The one-dimensional soft-Coulomb model of [H–He–H–H–H]²⁺

Four electrons on a continuous line repel by w(r) = 1/√(r² + 1), in atomic units. Fixed nuclei of charges 1, 2, 1, 1 and 1 at x = −5.75, −2.75, −0.25, 3.75 and 5.75 attract each with v(x) = −1/√((x + 5.75)² + 1) − 2/√((x + 2.75)² + 1) − 1/√((x + 0.25)² + 1) − 1/√((x − 3.75)² + 1) − 1/√((x − 5.75)² + 1). E is the lowest singlet, and E′ the lowest triplet. Nuclear repulsion is not included.

Bounds, including those on v, orbital energies and Onsager's cost, are rounded outwards (lower ones down, upper ones up). Gaps and the percentage recovered come from the printed numbers.

Cutting the line at ±13 with Neumann conditions can only lower E, and v ≥ −0.522 outside. With one, two, three or four electrons out there, their repulsion dropped and the rest bounded as below, the energy is at least −5.900 − 0.522 = −6.422, −4.354 − 2 × 0.522 = −5.398, −2.509 − 3 × 0.522 = −4.075 or −4 × 0.522 = −2.088. So a lower bound for |x| < 13 holds on the whole line, up to −6.422.

At the nuclei, v(−5.75) = −1 − 2/√10 − 1/√31.25 − 1/√91.25 − 1/√133.25 = −2.003, v(−2.75) = −1/√10 − 2 − 1/√7.25 − 1/√43.25 − 1/√73.25 = −2.957, v(−0.25) = −1/√31.25 − 2/√7.25 − 1 − 1/√17 − 1/√37 = −2.329, v(3.75) = −1/√91.25 − 2/√43.25 − 1/√17 − 1 − 1/√5 = −2.099 and v(5.75) = −1/√133.25 − 2/√73.25 − 1/√37 − 1/√5 − 1 = −1.932. Inside the cuts, orbitals 1 to 6 have energies of at least −2.509, −2.015, −1.858, −1.718, −1.489, −1.312. Dropping w gives E ≥ −2 × 2.509 − 2 × 2.015 = −9.048.

Onsager: w is positive definite, so the four electrons with countercharges 0.5, 1.3, 0.7, 0.7 and 0.5 at −5.75, −2.75, −0.25, 3.75 and 5.75 have energy ≥ 0, self-terms included. In place of their repulsion, v becomes −0.5/√((x + 5.75)² + 1) − 0.7/√((x + 2.75)² + 1) − 0.3/√((x + 0.25)² + 1) − 0.3/√((x − 3.75)² + 1) − 0.5/√((x − 5.75)² + 1), at a cost of ½(4 + 0.5² + 1.3² + 0.7² + 0.7² + 0.5²)w(0) + 0.35w(2) + 0.91w(2.5) + 0.65w(3) + 0.49w(4) + 0.35w(5.5) + 0.35w(6) + 0.91w(6.5) + 0.65w(8.5) + 0.35w(9.5) + 0.25w(11.5) ≤ 4.797. The new levels inside the cuts give E ≥ −2 × 0.862 − 2 × 0.678 − 4.797 = −7.877, recovering 55% of w's effect (about 2.12).

A preliminary trial state gives E ≤ −6.92. Bazley's inequality w ≥ P[P(w + c)⁻¹P]⁻¹P − c holds for any projection P and shift c > 0. If P keeps the orbital products with energy under the cutoff −6.92 + 6c, all others stay at or above −6.92, and a finite matrix gives the bound. Projected singly, the pairs in the orbitals (1,1,2,2), even or odd under exchange, would trade means for harmonic means:
pair | number | ⟨w⟩ | 1/⟨1/(w + 0.02)⟩ − 0.02
(1,1) even | 1 | 0.719 | 0.639
(1,2) odd | 3 | 0.502 − 0.092 ≈ 0.410 | 0.356
(1,2) even | 1 | 0.502 + 0.092 ≈ 0.594 | 0.480
(2,2) even | 1 | 0.519 | 0.373
First order is about −9.048 + 0.719 + 3 × 0.410 + 0.594 + 0.519 ≈ −5.986. The cutoff −6.8 keeps 165 singlets and gives −6.941. The best trial state's main configurations in the first eight orbitals have these uncertified weights.
orbitals | energy | in that matrix's lowest state | in the best trial state
(1,1,2,3) | −2 × 2.509 − 2.015 − 1.858 = −8.891 | 0.6095 | 0.5951
(1,2,3,4) | −2.509 − 2.015 − 1.858 − 1.718 = −8.100 | 0.0700 | 0.0776
(1,1,2,4) | −2 × 2.509 − 2.015 − 1.718 = −8.751 | 0.0561 | 0.0548
(1,1,3,4) | −2 × 2.509 − 1.858 − 1.718 = −8.594 | 0.0438 | 0.0442
(1,1,3,6) | −2 × 2.509 − 1.858 − 1.312 = −8.188 | 0.0427 | 0.0436
(1,1,2,2) | −2 × 2.509 − 2 × 2.015 = −9.048 | 0.0352 | 0.0346
(1,1,3,3) | −2 × 2.509 − 2 × 1.858 = −8.734 | 0.0263 | 0.0266
all others | – | 0.1164 | 0.1235

Rayleigh–Ritz with walls at ±13 gives upper bounds, and gaps are relative to w's effect, 2.12.
c | cutoff | Neumann states | lower | upper | gap | time
0.02 | −6.8 | 165 | −6.941 | −6.925 | 0.75% | 0.12 s
0.15 | −6.02 | 461 | −6.9332 | −6.9278 | 0.25% | 0.26 s
0.3 | −5.12 | 1184 | −6.9307 | −6.9285 | 0.10% | 1.2 s
With fewer states, Neumann cuts at ±7 give −7.016 inside but only −7.333 outside, and walls there give −6.861. Neumann cuts at ±9 give −6.935 inside and −6.769 outside, and walls there give −6.926. Altogether −6.9307 ≤ E ≤ −6.9285.

The same method encloses the other state.
state | bound without w (inside the cuts) | main orbitals and weight | lower | upper | minus E
lowest triplet | −8.891 | (1,1,2,3), 63% | −6.9188 | −6.9166 | [0.0097, 0.0141]

Moving the five nuclei gives:
spacings | nuclear repulsion | that plus E | E′ − E (≥ 0 by Lieb–Mattis)
2, 1.5, 3, 1 | 4.6203 | [−3.6777, −3.6746] | [0.0806, 0.0893]
2.5, 2, 3.5, 1.5 | 3.7490 | [−3.7867, −3.7822] | [0.0277, 0.0368]
3, 2.5, 4, 2 | 3.13738 | [−3.7934, −3.7911] | [0.0097, 0.0141]
3.5, 3, 4.5, 2.5 | 2.6914 | [−3.7617, −3.7565] | [0, 0.0106]
4.5, 4, 5.5, 3.5 | 2.0909 | [−3.6752, −3.6666] | [0, 0.0111]
So along this path the total has a local minimum between (2.5, 2, 3.5, 1.5) and (3.5, 3, 4.5, 2.5).